Sturmian bounds for LiH₆⁸⁺ as a centred trigonal antiprism

Nucleus 1 (charge 3) is at (0,0,0); nuclei 2–4 (charge 1) are at height z = 1.8, 1.8 from the z axis, at azimuths 0°, 120° and 240°; nuclei 5–7 (charge 1) are at height z = −1.8, 1.8 from the z axis, at azimuths 60°, 180° and 300°. They are held fixed. An electron in ℝ³, at distances r₁, …, r₇ from them, has H = −½Δ − 3/r₁ − 1/r₂ − … − 1/r₇ in atomic units. We enclose its ground energy E.

Bounds are rounded outwards (lower ones down, upper ones up), and the ratios Mv/v up for E's lower bound and down for its upper one. Gaps and percentages of −E come from the printed bounds.

The point group D₃d makes the sites within {2–7} equivalent. The table gives the distances Rᵢⱼ, the potential of the other charges Zⱼ, and ⟨H⟩ (rounded up) in each nucleus's own 1s orbital. Distances, overlaps and matrices are shown rounded, but used unrounded.
site | to 1 | to 2 | to 3 | to 4 | to 5 | to 6 | to 7 | Σ Zⱼ/Rᵢⱼ | 1s energy
1 | 0 | 2.55 | 2.55 | 2.55 | 2.55 | 2.55 | 2.55 | 2.36 | −6.85
2 | 2.55 | 0 | 3.12 | 3.12 | 4.02 | 5.09 | 4.02 | 2.51 | −2.98
Site 1 gives E ≤ −6.85, and merging all 9 units of charge gives E ≥ −40.5.

In the inner product of −½Δ + k²/2, k/rᵢ = Σₙ Pᵢₙ/n, where Pᵢₙ projects on the n² Sturmians of shell n about site i (hydrogen orbitals, all with exponent k). So H ≥ −k²/2 exactly when K = Σ ZᵢPᵢₙ/n is at most k (Birman–Schwinger). Past shell N, replacing 1/n by 1/(N+1) raises K and gives a lower bound on E, while replacing it by 0 gives an upper bound. As Σₙ Pᵢₙ = 1, either leaves a finite matrix.

For N = 1, K ≤ 4.5 + ½Σ ZᵢPᵢ₁, and that sum's nonzero eigenvalues are those of Mᵢⱼ = S(Rᵢⱼ)Zⱼ, with the overlap S(R) = (1+kR)e^(−kR). For a positive v, the top one lies between the least and greatest (Mv)ᵢ/vᵢ (Collatz–Wielandt). At k = 6.1, S(2.55) = 3.0×10⁻⁶ and the rest are under 0.0005. With v = 1 the greatest ratio is 3.001. So K ≤ 4.5 + 3.001/2 ≤ 6.1, and E ≥ −18.605.
For the upper bound, K ≥ Σ ZᵢPᵢ₁. At k = 2.95, S(2.55) = 0.0047, S(3.12) = 0.0010 and the rest are under 0.0005. With v = 1 on {1} alone the least ratio is 3.000. So K reaches 3.000 ≥ 2.95, and E ≤ −4.35125.

More shells, with k tuned, give these bounds in interval arithmetic. Only functions invariant under D₃d are needed, as the ground state is positive.
N | functions | tail 9/(N+1) | lower | upper | gap/(−E) | time
1 | 2 | 9/2 | −18.1 | −4.5 | 200% | 10 ms
2 | 6 | 3 | −12.6 | −4.5 | 119% | 8 ms
3 | 14 | 9/4 | −10.2 | −4.5 | 84% | 10 ms
4 | 26 | 9/5 | −8.83 | −4.91 | 58% | 10 ms
6 | 70 | 9/7 | −7.60 | −5.94 | 24% | 20 ms
8 | 148 | 1 | −7.20 | −6.41 | 12% | 40 ms
12 | 440 | 9/13 | −6.98 | −6.69 | 4.3% | 0.2 s
16 | 978 | 9/17 | −6.92 | −6.77 | 2.2% | 1.1 s
20 | 1836 | 3/7 | −6.889 | −6.811 | 1.1% | 4.0 s
From N = 12 to 20 the gap falls like N^−2.6. At N = 20 the printed upper bound still doesn't beat site 1's single orbital, −6.85. An uncertified Ritz calculation in 310 Gaussians gives −6.857.

A cut only misprices the weight beyond it. Here, uncertified, are the N = 20 trial state's weights ⟨Pᵢₙ⟩ in percent, the Gaussians' ⟨1/rᵢ⟩ = −∂E/∂Zᵢ, and the same derivative of the N = 2 lower bound.
site | n=1 | 2 | 3 | 4 | 5 | 6 | 7 | 8 | n>8 | ⟨1/rᵢ⟩ | at N=2
1 | 94.9 | 5.0 | 0.1 | <0.1 | <0.1 | <0.1 | <0.1 | <0.1 | <0.1 | 3.00 | 5.00
2 | <0.1 | <0.1 | 0.4 | 2.9 | 10.9 | 20.3 | 17.4 | 9.5 | 38.6 | 0.393 | 1.67
So ⟨−½Δ⟩ ≈ −6.857 + 3×3.00 + 6×0.393 ≈ 4.5. Cutting only some sites from 12 shells to 2 drops the lower bound from −6.974 to −12.51 for {2–7} (81% of −E) and −6.974 for {1} (the same to these digits).

Taking one nucleus away, with the others fixed, releases its repulsion less the rise in E:
removed | N | new E | repulsion lost | net energy released
1 | 16 | [−2.1083, −2.1050] | [7.071, 7.072] | [2.287, 2.370]
2 | 9 | [−6.68, −6.18] | [2.513, 2.514] | [1.80, 2.39]
These bounds don't decide whether losing 1 or 2 releases most.